⁹⁸In in the g9/2–d5/2 shell model with a quadrupole force

⁹⁸In is modelled as nine protons and nine neutrons outside an inert ⁸⁰Zr core, in the finite basis of the orbits 0g9/2 and 1d5/2 at ε = 0 and 3 MeV. They interact only through the force −0.04 MeV·(r₁r₂/b²)² P₂(cos θ₁₂) between distinct nucleons, for oscillator orbitals of length b. Bound the ground-state energy E, the lowest of 7,080,252 levels.

Bounds are rounded outwards (lower ones down, upper ones up). Gaps come from the printed numbers, and each set of other percentages is rounded to sum to 100%, counting any unlisted rest.

Diagonal elements of the interaction V, in MeV:
g9/2–g9/2, J = 0…9: −0.293, −0.258, −0.191, −0.102, −0.004, 0.084, 0.142, 0.142, 0.053, −0.160
g9/2–d5/2, J = 2…7: −0.229, −0.088, 0.087, 0.090, 0.223, −0.331 (T = 0) and −0.232, −0.071, 0.038, 0.204, −0.005, 0.080 (T = 1)
d5/2–d5/2, J = 0…5: −0.277, −0.182, −0.028, 0.115, 0.138, −0.099
Between J = 0 pairs in g9/2, d5/2, V ≈ [−0.293, −0.266; −0.266, −0.277].

Average over all determinants of protons (g9/2)⁹, neutrons (g9/2)⁹. Pair counts times means of the unrounded V, isospin 0 then 1, are 44.55·(−0.0267) + 108.45·0.0326 for g9/2–g9/2. With Σε = 0, this centroid gives E ≤ 2.35.

H is the sum over 153 pairs of V + (ε₁ + ε₂)/17, whose lowest eigenvalues, with their (J, T), are at least −0.433 (0, 1), −0.372 (1, 0), −0.301 (2, 1) and −0.259 (7, 0). So E ≥ 153·(−0.433) ≥ −66.25. By Yang's bound one pair state holds at most 18·16/(2·32) = 9/2 pairs, so filling the multiplets gives E ≥ (27/2)·(−0.433) + (27/2)·(−0.372) + (135/2)·(−0.301) + (117/2)·(−0.259) ≥ −46.34.

Minimizing ⟨H⟩ over two-body density matrices that obey necessary conditions gives a lower bound. Coupled to good angular momentum, the matrix has 44 entries. D, Q and G require ⟨O†O⟩ ≥ 0 for O = aa, a†a† and a†a, and T1 and T2 require ⟨O†O + OO†⟩ ≥ 0 for a†a†a† and a†a†a, in blocks labelled by the rank and isospin of O. Where a row's optimum clearly violates a block not yet imposed, one is named.
conditions | blocks, largest size | E ≥ | gap | violated eigenvalue | time
D | 16, 3 | −66.11 | 15821% | G(1, 0): −11 | 20 ms
DQ | 32, 3 | −30.97 | 7649% | G(1, 0): −6.0 | 40 ms
DG | 36, 4 | −0.87 | 649% | Q(5, 0): −0.061 | 60 ms
DQG | 52, 4 | −0.31 | 519% | T2(9/2, 1/2): −0.068 | 80 ms
+T1 | 76, 16 | 0.63 | 300% | T2(5/2, 1/2): −0.045 | 0.2 s
+T2 | 103, 50 | 0.75 | 272% | – | 2 s
From above, Hartree–Fock (0.5 s) gives 1.92. So 0.75 ≤ E ≤ 1.92 MeV, with the lower bound from the +T2 row, whose own certificate isn't printed. Gaps to that upper bound are shares of 0.43 MeV, the trial state's gain below the centroid, and include that state's own error.

In the trial state, the DQG certificate's squares make up its gap of 2.23 MeV (G 92%, Q 7%, D 1%). Of its 20 G blocks, these matter most. Listed, from unrounded values, are the lowest eigenvalue at the DQ optimum, the MeV lost if the block is dropped, its squares' value in the trial state, and the main transitions in its leading square.
block | eigenvalue | loss | value | transitions
(1, 0) | −6.00 | 1.7 | 0.58 | 58% d5/2→d5/2, 42% g9/2→g9/2
(2, 0) | −5.36 | 1.4 | 0.69 | 68% d5/2→g9/2, 19% g9/2→g9/2, 7% g9/2→d5/2
(2, 1) | −1.49 | 1.0 | 0.12 | 80% d5/2→g9/2, 12% d5/2→d5/2, 8% g9/2→g9/2
(3, 0) | −6.00 | 0.86 | 0.25 | 68% d5/2→g9/2, 20% d5/2→d5/2, 12% g9/2→g9/2
(0, 1) | 2.13 | 0.78 | 0.002 | 56% d5/2→d5/2, 44% g9/2→g9/2
(1, 1) | −1.67 | 0.69 | 0.07 | 55% d5/2→d5/2, 45% g9/2→g9/2
(4, 0) | −5.36 | 0.65 | 0.07 | 70% d5/2→g9/2, 18% d5/2→d5/2, 12% g9/2→g9/2
(3, 1) | −1.67 | 0.51 | 0.09 | 63% d5/2→g9/2, 22% d5/2→d5/2, 15% g9/2→g9/2

The orbits' occupations (uncertified), and the number of pairs in the fullest J = 0 isotriplet, with I the total spin:
optimum | g9/2 | d5/2 | pairs | ⟨I²⟩
DQ | 12.00 | 6.00 | 91.34 | −3006.0
DQG | 16.92 | 1.08 | 2.95 | 0.0
+T1 | 16.92 | 1.08 | 3.32 | 0.0
+T2 | 17.12 | 0.88 | 2.87 | 5.0
Hartree–Fock | 17.86 | 0.14 | 2.36 | 90.8

With ⟨H⟩ ≤ 1.92 added, the last rung proves that the lowest state has, on average, 15.52 to 18.00 nucleons in g9/2 and 0.00 to 2.48 in d5/2.